Young-diagram inequalities for the SU(3) chain of linked three-pointed stars

For each n ∈ ℤ, the sites aₙ, bₙ, cₙ and dₙ have three states (colours), P swaps two sites, and

H = Σₙ [4 [P(aₙ, bₙ) + P(bₙ, cₙ) + P(bₙ, dₙ)] + 3 P(dₙ, aₙ₊₁)].

Bound the ground-state energy per cell, e, in exact rationals.

Bounds and percentage ranges are rounded outwards (lower ends down, upper ends up), but values after ≈ are rounded to the nearest. The gap and percentages come from the printed bounds.

Averaged over n, let x = ⟨P(aₙ, bₙ) + P(bₙ, dₙ)⟩/2, y = ⟨P(bₙ, cₙ)⟩ and z = ⟨P(dₙ, aₙ₊₁)⟩, so that e = 8x + 4y + 3z. A block here is two groups of sites, with one coupling inside each and one between them. The sum P(A) of all swaps in a group equals Σ(column − row) over the boxes of its Young diagram, which has at most three rows and is written by row lengths. The swaps across are P(A; B) = P(A ∪ B) − P(A) − P(B), and α⊗β → γ gives the diagrams of A, B and A ∪ B. A block's lowest level, averaged over its images under the lattice's symmetries, is a linear inequality on the means, and a linear program combines these.

Single bonds give x ≥ −1, y ≥ −1 and z ≥ −1, so e ≥ −8 − 4 − 3 = −15. Such blocks of three gain nothing in x, y and z alone.

Blocks of four sites:
- P(a₁, c₁, d₁; b₁) is least for [21]⊗[1] → [211], at −2 − 0 = −2, so 2x + y ≥ −2 (the last optimum had −3).
Then e = 4(2x + y) + 3z ≥ −8 − 3 = −11. An optimal point is x = −1, y = 0, z = −1. Such blocks of five or six gain nothing in x, y and z alone.

Bring in the uncoupled p = ⟨P(aₙ, cₙ) + P(cₙ, dₙ)⟩/2, q = ⟨P(bₙ, aₙ₊₁) + P(dₙ, bₙ₊₁)⟩/2 and r = ⟨P(aₙ, dₙ)⟩, which must cancel in the end:
- 2P(a₁, c₁, a₂; b₁, d₁) + P(b₁, d₁) is least for [21]⊗[2] → [221], at 2(−2 − 0 − 1) + 1 = −5, tied with [3]⊗[11] → [311], so 3x + 2y + 2z + 2p + 2q + 2r ≥ −5.
- 3P(a₁, c₁, d₁; b₁) − P(a₁, c₁, d₁) is least for [21]⊗[1] → [211], at 3(−2 − 0) − 0 = −6, tied with [3]⊗[1] → [31], so 6x + 3y − 2p − r ≥ −6.
- 2P(d₁, b₂; a₂) − P(d₁, b₂) is least for [11]⊗[1] → [111], at 2(−3 + 1) − (−1) = −3, tied with [2]⊗[1] → [21], so 2x + 2z − q ≥ −3.
- P(b₁, d₁; c₁, a₂) is least for [11]⊗[2] → [211], at −2 + 1 − 1 = −2, tied with [2]⊗[11] → [211] and [2]⊗[2] → [22], so y + z + p + q ≥ −2.
Then e = (9/8)(2x + y) + (1/4)(3x + 2y + 2z + 2p + 2q + 2r) + (1/2)(6x + 3y − 2p − r) + (2x + 2z − q) + (3/8)y + (1/2)(y + z + p + q) ≥ −9/4 − 5/4 − 3 − 3 − 3/8 − 1 = −87/8 = −10.875. An optimal point is x = −1/2, y = −1, z = −23/24, p = −1/8, q = 1/12, r = 1/4.

All two-group blocks of up to six among seven consecutive sites (ordered a₁, b₁, c₁, d₁, a₂, …), with 16 unknowns, give e ≥ −1539/145 ≈ −10.6138 from 8 inequalities, a separate certificate that is not printed. The uncoupled p, q and r were picked with hindsight, by trying subsets of the means in this program's certificate.

From above, take products of antisymmetrized blocks. A swap is −1 inside one, and between blocks its mean is the chance of equal colours. Periods of 1, 2 and 3 cells were searched.
- Single sites, repeated every cell: give colour 1 to a₁, c₁, colour 2 to b₁ and colour 3 to d₁. Then x = 0, y = 0 and z = 0, so e ≤ 0.
- Pairs, repeated every cell: antisymmetrize b₁c₁ in colours {1, 2} and d₁a₂ in colours {1, 3}. Then x = 1/4, y = −1 and z = −1, so e ≤ −5.
- Up to three sites, repeated every two cells: antisymmetrize a₁b₁c₁ in a singlet, d₁a₂ in colours {1, 2} and b₂c₂d₂ in a singlet. Then x = (−2×1 + 2×1/3)/4 = −1/3, y = −1 and z = (−1 + 1/3)/2 = −1/3, so e ≤ −23/3 ≈ −7.6667.

Numerically, weighted clusters of 9 sites certify e ≥ −9.610 (0.4 s for the best cluster tried), and a matrix-product state of bond dimension 32 certifies e ≤ −9.314 (2 s). The gap between the rational bounds −1539/145 (from all two-group blocks) and −23/3 is 2.95, about 21% of the best upper bound's depth below the infinite-temperature energy of 5. By the numerical bounds, the rational lower bound's own error is 34 to 45% of that gap.

The matrix-product state has x = −0.4922, y = −0.8511, z = −0.6575, p = −0.1158, q = 0.2786 and r = 0.5501 (uncertified). Its excess over −87/8 is the sum of each inequality's slack times its multiplier:

inequality | slack | multiplier | product
2x + y ≥ −2 | 0.1645 | 9/8 | 0.1851
3x + 2y + 2z + 2p + 2q + 2r ≥ −5 | 1.9320 | 1/4 | 0.4830
6x + 3y − 2p − r ≥ −6 | 0.1750 | 1/2 | 0.0875
2x + 2z − q ≥ −3 | 0.4220 | 1 | 0.4220
y ≥ −1 | 0.1489 | 3/8 | 0.0558
y + z + p + q ≥ −2 | 0.6542 | 1/2 | 0.3271

These products, from the rounded means, add up to 1.5605.